20 spin-polarized electrons on Haldane's sphere at 2l = 25 with softened Coulomb repulsion in graphene's n = 1 level

N = 20 spin-polarized electrons share the 26 orbitals of one Landau level on a sphere, a finite shell with l = 25/2. That is the value 2l = (5/4) N of the conjugate Laughlin ν = 4/5 state. With n_m the number of pairs of angular momentum 2l − m (m odd), and Haldane's pseudopotentials V_m as coefficients,
H = 0.4058 n₁ + 0.2981 n₃ + 0.2436 n₅ + 0.2128 n₇ + 0.1931 n₉ + 0.1795 n₁₁ + 0.1698 n₁₃ + 0.1626 n₁₅ + 0.1573 n₁₇ + 0.1535 n₁₉ + 0.1508 n₂₁ + 0.1492 n₂₃ + 0.1485 n₂₅.
These are the rounded values for 1/√(r² + 1) (in units of e²/εℓ) in graphene's n = 1 level (equal parts of n = 0 and n = 1), with r the chord in magnetic lengths ℓ and radius √12. There is no neutralizing background. Bound the ground-state energy E.

Bounds are rounded outwards (lower ones down, upper ones up), and the certificate's constant down. Gaps come from the printed numbers, and the shares of the excess are rounded to sum to 100%.

The 13 numbers n_m ≥ 0 sum to 190. Spread evenly over the pair states they give 45.2016, the mean energy of all 230,230 states. The occupations 01111111111000011111111110 of the L_z orbitals give E ≤ 44.7929. An unrestricted determinant (0.2 s) gives E ≤ 44.7030. The best vector in 5,444 occupation states (2 s) gives E ≤ 44.6499. Gaps to the best upper bound are given as shares of the 0.5517 gained below that mean.

Minimizing ⟨H⟩ over mean n_m, under conditions that every state obeys, bounds E from below. The rank-k density multipole has the square G_k = 20 + 2 Σ R_k(m) n_m ≥ 0, where the 6j symbol in R_k(m) = 26(−1)^m{25/2 25/2 25−m; 25/2 25/2 k} makes it a polynomial in x = (25 − m)(26 − m)/337.5 − 1: R₁ = x, R₂ = (675 x² + 2 x − 225)/448. The six holes form h_m = n_m − (7/13) w_m ≥ 0 pairs in a channel of w_m states, so n₁ ≥ 343/13, n₃ ≥ 315/13, n₅ ≥ 287/13 and so on.
With G₁ alone, the minimum 39.2415 has n₇ = 907/7 and n₉ = 423/7, where R₁ ≈ 0.013, −0.194 and G₁ = 0. Dually, with rounded multipliers, every V_m ≥ 0.2115 + 0.0950 R₁, and Σ R_k n_m ≥ −10, so E ≥ 190·0.2115 − 10·0.0950 ≥ 39.2350.
With G₁ and G₂ alone, the minimum 42.2204 has n₃ ≈ 7.14, n₅ ≈ 136.05 and n₂₅ = 515/11, where R₂ ≈ −0.124, −0.411, 1.000 and G₁ = G₂ = 0. Dually, again with rounded multipliers, every V_m ≥ 0.2330 + 0.1454 R₁ + 0.0609 R₂, so E ≥ 190·0.2330 − 10·0.2063 ≥ 42.2070.
With G₁, …, G₃ alone, the minimum 43.8948 has n₃ ≈ 88.23, n₅ ≈ 8.52, n₁₃ ≈ 49.32 and n₁₅ ≈ 43.93, where R₃ ≈ −0.442, −0.340, 0.423, 0.252 and G₁ = G₂ = G₃ = 0.
With G₁, …, G₄ alone, the minimum 44.3676 has n₁ ≈ 12.70, n₃ ≈ 67.21, n₉ ≈ 1.81, n₁₁ ≈ 88.72 and n₂₅ ≈ 19.56, where R₄ ≈ −0.277, −0.315, 0.253, −0.060, 1.000 and G₁ = G₂ = G₃ = G₄ = 0.
Each row gives the bound, and the multipole that its minimum violates most, both from unrounded n_m.
conditions | E ≥ | gap | worst multipole | time
G_k, k ≤ 1 | 39.2415 | 980% | G₂ = −164 | <1 ms
G_k, k ≤ 2 | 42.2204 | 440% | G₃ = −172 | 1 ms
G_k, k ≤ 3 | 43.8948 | 137% | G₄ = −104 | 2 ms
G_k, k ≤ 4 | 44.3676 | 51% | G₁₁ = −97 | 2 ms
G_k, k ≤ 5 | 44.4729 | 32% | G₉ = −53 | 3 ms
G_k, k ≤ 6 | 44.4746 | 32% | G₉ = −43 | 4 ms
G_k, k ≤ 8 | 44.4746 | 32% | G₉ = −43 | 5 ms
G_k, k ≤ 10 | 44.4764 | 31% | G₁₁ = −43 | 6 ms
G_k, k ≤ 12 | 44.4801 | 31% | G₁₇ = −13 | 7 ms
G_k, k ≤ 16 | 44.4826 | 30% | G₁₇ = −7.5 | 9 ms
G_k, k ≤ 20 | 44.4828 | 30% | G₂₁ = −3.9 | 20 ms
G_k, k ≤ 25 | 44.4841 | 30% | all ≥ 0 | 20 ms
all G_k, holes | 44.6181 | 5.8% | all ≥ 0 | 10 ms
Onsager's choice, subtracting the potential's own multipole expansion, gives 44.4696 (gap 33%).

A rounded certificate for the full linear program subtracts
0.05712 G₁ + 0.01689 G₂ + 0.00073 G₁₁ + 0.00121 G₁₆ + 0.00087 G₁₇ + 0.07335 h₁ + 0.01607 h₃ + 0.00267 h₁₁ + 0.00434 h₁₃ + 0.003 h₁₅ + 0.00365 h₁₇ + 0.00195 h₁₉
from H, leaving the constant 0.9694007 and pair energies ≥ 0.2297261. So E ≥ 190·0.2297261 + 0.9694007 ≥ 44.6173. The best trial state's excess of 0.0326 over that sits, by unrounded values, in G₂ (27%), G₁₁ (15%), G₁₆ (12%), h₁₁ (9%), G₁₇ (9%) and h₁₃ (7%), with the other 21% in smaller terms. The unrounded certificate, which isn't printed, proves the stronger 44.6181.

For cubic O, O†O + OO† has no three-body part, so it constrains the n_m too. Its positivity for O = a†a†a† (T1: 33 blocks up to 4×4, 60 ms) leaves the bound as it is. Adding O = a†a†a (T2: 37 blocks up to 13×13, 0.2 s) gives 44.6412 (gap 1.6%). In all, 44.6412 ≤ E ≤ 44.6499, with the lower bound from the run with T2, whose own certificate isn't printed.

The mean n_m for m ≤ 19 at each optimum, and the structure factor from all the unrounded n_m (uncertified):
m | x | spread evenly | linear program | + T1, T2 | best trial
1 | 0.78 | 28.65 | 26.38 | 26.38 | 26.38
3 | 0.50 | 26.31 | 24.23 | 24.23 | 24.35
5 | 0.24 | 23.97 | 22.27 | 25.30 | 25.70
7 | 0.01 | 21.63 | 30.78 | 24.83 | 23.95
9 | −0.19 | 19.29 | 18.65 | 20.26 | 20.15
11 | −0.38 | 16.95 | 15.62 | 16.64 | 16.73
13 | −0.54 | 14.62 | 13.46 | 13.73 | 14.00
15 | −0.67 | 12.28 | 11.31 | 11.31 | 11.69
17 | −0.79 | 9.94 | 9.15 | 9.56 | 9.61
19 | −0.88 | 7.60 | 7.00 | 7.66 | 7.66
G_k/20 for k = 1, …, 12, linear program: 0, 0, 0.01, 1.00, 0.10, 0.16, 0.03, 0.75, 0.31, 0.20, 0, 0.44.
+ T1, T2: 0.00, 0.02, 0.12, 0.71, 0.26, 0.21, 0.23, 0.34, 0.34, 0.31, 0.30, 0.31.
Best trial: 0.00, 0.03, 0.14, 0.63, 0.30, 0.24, 0.22, 0.31, 0.33, 0.33, 0.32, 0.30.

Adding ⟨H⟩ ≤ 44.65 and extremizing each quantity proves that every ground state has 26.38 ≤ ⟨n₁⟩ ≤ 26.51, 24.23 ≤ ⟨n₃⟩ ≤ 24.81, 8.98 ≤ ⟨G₄⟩ ≤ 15.91 and G₁ ≤ 0.152. As L(L + 1) = 168.75 G₁, its angular momentum is L ≤ 4, out of a possible 60.